Two protons and five neutrons in the 0f7/2 shell with a schematic force: bounds on the lowest I = 5/2, T = 3/2 level

Two protons and five neutrons occupy one j = 7/2 orbit, a finite basis of 16 states. In MeV,
H = n₀ + n₁ + n₂ − n₃ − 3 n₄ + 3 n₆,
where n_J counts the pairs of angular momentum J = 0, …, 7 (isospin 1 for even J, 0 for odd). Bound E, the lowest of the eleven levels with total spin I = 5/2 and isospin T = 3/2.

Bounds are rounded outwards (lower ones down, upper ones up), and the certificate's collected terms down. Gaps and percentages come from the printed numbers.

⟨H⟩ depends only on the mean n_J ≥ 0, so minimizing it under any conditions that every state obeys bounds E from below. There are 7·6/2 = 21 pairs, so E ≥ 21·(−3) = −63. Written as a sum over pairs, T² fixes Y = n₀ + n₂ + n₄ + n₆ at T(T + 1)/2 + 3·7·5/8 = 15. Likewise I² fixes X = 2 n₁ + 6 n₂ + 12 n₃ + 20 n₄ + 30 n₅ + 42 n₆ + 56 n₇ at I(I + 1) + 7·5·j(j + 1) = 35/4 + 2205/4 = 560. These sum rules give −46.73, at n₃ = 19/11, n₄ = 15 and n₇ = 47/11.

The square of the rank-k multipole operator (k = 2, …, 7) can't be negative. Recoupled into pairs, it is G_k = 7 + 2 Σ R_k(J) n_J ≥ 0, with R_k(J) = −8(−1)^J{7/2 7/2 J; 7/2 7/2 k} (a 6j symbol). The isovector one (k ≥ 1) is G′_k = 21 + 2 (Σ_(J even) − 3 Σ_(J odd)) R_k(J) n_J ≥ 0. The SO(5) quasi-spin Casimir gives n₀ = [(7 − v)(15 − v)/4 + t(t + 1) − 15/4]/8 at seniority v and reduced isospin t. State counting allows (v, t) = (3, 3/2), (3, 1/2), (5, 3/2) and (5, 1/2), with n₀ = 3/2, 9/8, 5/8 and 1/4, so 1/4 ≤ n₀ ≤ 3/2.

Of these 15 inequalities the minimum violates five. Each step imposes the violated one that raises the bound most. Only the closest runners-up are named, and bounds come from the unrounded minima.
1. G₅ = 7 − (6006 n₀ + 286 n₁ − 3146 n₂ + 78 n₃ + 2678 n₄ − 2178 n₅ + 742 n₆ − 98 n₇)/3003 is −6.28 there. Imposing G₅ ≥ 0 gives E ≥ −34.39, at n₂ ≈ 2.65, n₄ ≈ 12.35, n₅ ≈ 1.49 and n₇ ≈ 4.51. In its place, G′₁ (which was −3.5) would give −43.31, G₆ (which was −1.2) would give −44.30 and n₀ ≥ 1/4 would give −45.62.
2. G₆ = 7 + (858 n₀ − 286 n₁ − 286 n₂ + 442 n₃ − 286 n₄ + 106 n₅ − 22 n₆ + 2 n₇)/429 is −2.61 there. Imposing G₆ ≥ 0 gives E ≥ −26.31, at n₂ ≈ 0.432, n₄ ≈ 11.74, n₅ ≈ 5.08, n₆ ≈ 2.83 and n₇ ≈ 0.917. In its place, G′₁ (which was −13) would give −29.99 and n₀ ≥ 1/4 would give −32.34.
3. G₂ = 7 + (210 n₀ + 170 n₁ + 98 n₂ + 10 n₃ − 70 n₄ − 110 n₅ − 70 n₆ + 98 n₇)/105 is −6.78 there. Imposing G₂ ≥ 0 gives E ≥ −25.93, at n₀ ≈ 0.409, n₂ ≈ 1.68, n₄ ≈ 11.13, n₅ ≈ 3.22, n₆ ≈ 1.79 and n₇ ≈ 2.78. In its place, n₀ ≥ 1/4 would give −26.08.
4. G′₁ = 21 − (126 n₀ − 354 n₁ + 102 n₂ − 234 n₃ + 46 n₄ − 18 n₅ − 42 n₆ + 294 n₇)/63 is −1.5 there. Imposing G′₁ ≥ 0 gives E ≥ −25.87, at n₀ ≈ 0.2785, n₂ ≈ 1.674, n₃ ≈ 0.3230, n₄ ≈ 11.107, n₅ ≈ 2.903, n₆ ≈ 1.941 and n₇ ≈ 2.774.
Now all 15 hold. For a certificate, subtract the conditions with rounded multipliers, collect terms, and give all 21 pairs the lowest coefficient:
H ≥ H − 2.699 G₅ − 3.265 G₆ − 0.1242 G₂ − 0.03724 G′₁ − 5.337 (Y − 15) − 0.09996 (X − 560)
≥ 92.6331 − 5.6430 n₀ + 2.8234 n₁ − 5.6433 n₂ − 5.6436 n₃ − 5.6427 n₄ − 5.6436 n₅ − 5.6431 n₆ − 5.6432 n₇
≥ 92.6331 − 21·5.6436 ≥ −25.89. The unrounded certificate, which isn't printed, proves the stronger −25.87.
Leaving out one group at a time, the linear program falls to −40.95 without the odd-rank G_k, to −27.19 without the even-rank G_k and to −25.93 without the G′_k, and can spare seniority.

Trial states in this sector bound E from above. One of greatest G₂, with n_J ≈ 1.27, 0.83, 4.20, 1.24, 3.76, 0.73, 5.76, 3.20, gives E ≤ 11.06. The best I = 5/2, T = 3/2 vector in 117 determinants (20 ms), with n_J ≈ 0.26, 0.38, 2.66, 1.24, 7.87, 1.96, 4.21, 2.42, gives E ≤ −8.92. The best vector's excess of 16.97 MeV over −25.89 comes from the certificate's terms (multiplier times value in the unrounded state), led by 2.699·2.65 for G₅ (42%), 3.265·1.79 for G₆ (34%), 8.467·0.383 for n₁ (19%), 0.1242·2.89 for G₂ (2%) and 0.03724·9.25 for G′₁ (2%). The other 1% is rounding and smaller terms.

For O of the form a†a†a† (T1) or a†a†a (T2), the three-body terms of O†O + OO† ≥ 0 cancel, which leaves 37 matrix conditions on the n_J, of size ≤ 8. Step 4 violates 13, above all T2 at rank 11/2 and isospin 1/2. That one implies −61 n₀ + 47 n₁ + 123 n₂ + 31 n₃ − 54 n₄ + 26 n₅ + 3 n₆ + 42 n₇ ≥ 0, where step 4 has −203, and this cut alone gives −21.21. With all 37, a minimum (uncertified) has n_J ≈ 0.25, 0.04, 2.41, 1.32, 8.88, 2.04, 3.46, 2.60.
conditions | E ≥ | gap | time
sum rules | −46.73 | 211% | <1 ms
linear program | −25.87 | 95% | 2 ms
+ T1 | −21.78 | 72% | 20 ms
+ T2 | −14.90 | 33% | 50 ms
Gaps to the upper bound are shares of the 17.90 MeV of binding below 8.98, the mean energy of all T = 3/2 states. So −14.90 ≤ E ≤ −8.92 MeV, with the lower bound from the T2 row, whose own certificate isn't printed.

Nearby spins have these numbers of levels, two lower bounds and upper bound.
I | levels | linear program | + T1, T2 | E ≤
1/2 | 4 | −26.67 | −15.25 | −2.04
3/2 | 9 | −26.37 | −15.13 | −2.80
5/2 | 11 | −25.87 | −14.90 | −8.92
7/2 | 13 | −25.09 | −14.53 | −4.62
9/2 | 14 | −23.78 | −13.86 | −7.98
11/2 | 14 | −22.18 | −12.35 | −5.32
13/2 | 12 | −20.29 | −10.56 | −2.62
15/2 | 11 | −18.10 | −8.48 | −1.34
The lowest T = 3/2 level lies at or below −8.92. Run on all 14 possible spins, listed or not, the linear program leaves I ≤ 21/2 for it, the least bound among the rest being −6.45 at I = 23/2. Adding T1 and T2 leaves I ≤ 13/2, the least bound among the rest being −8.48 at I = 15/2.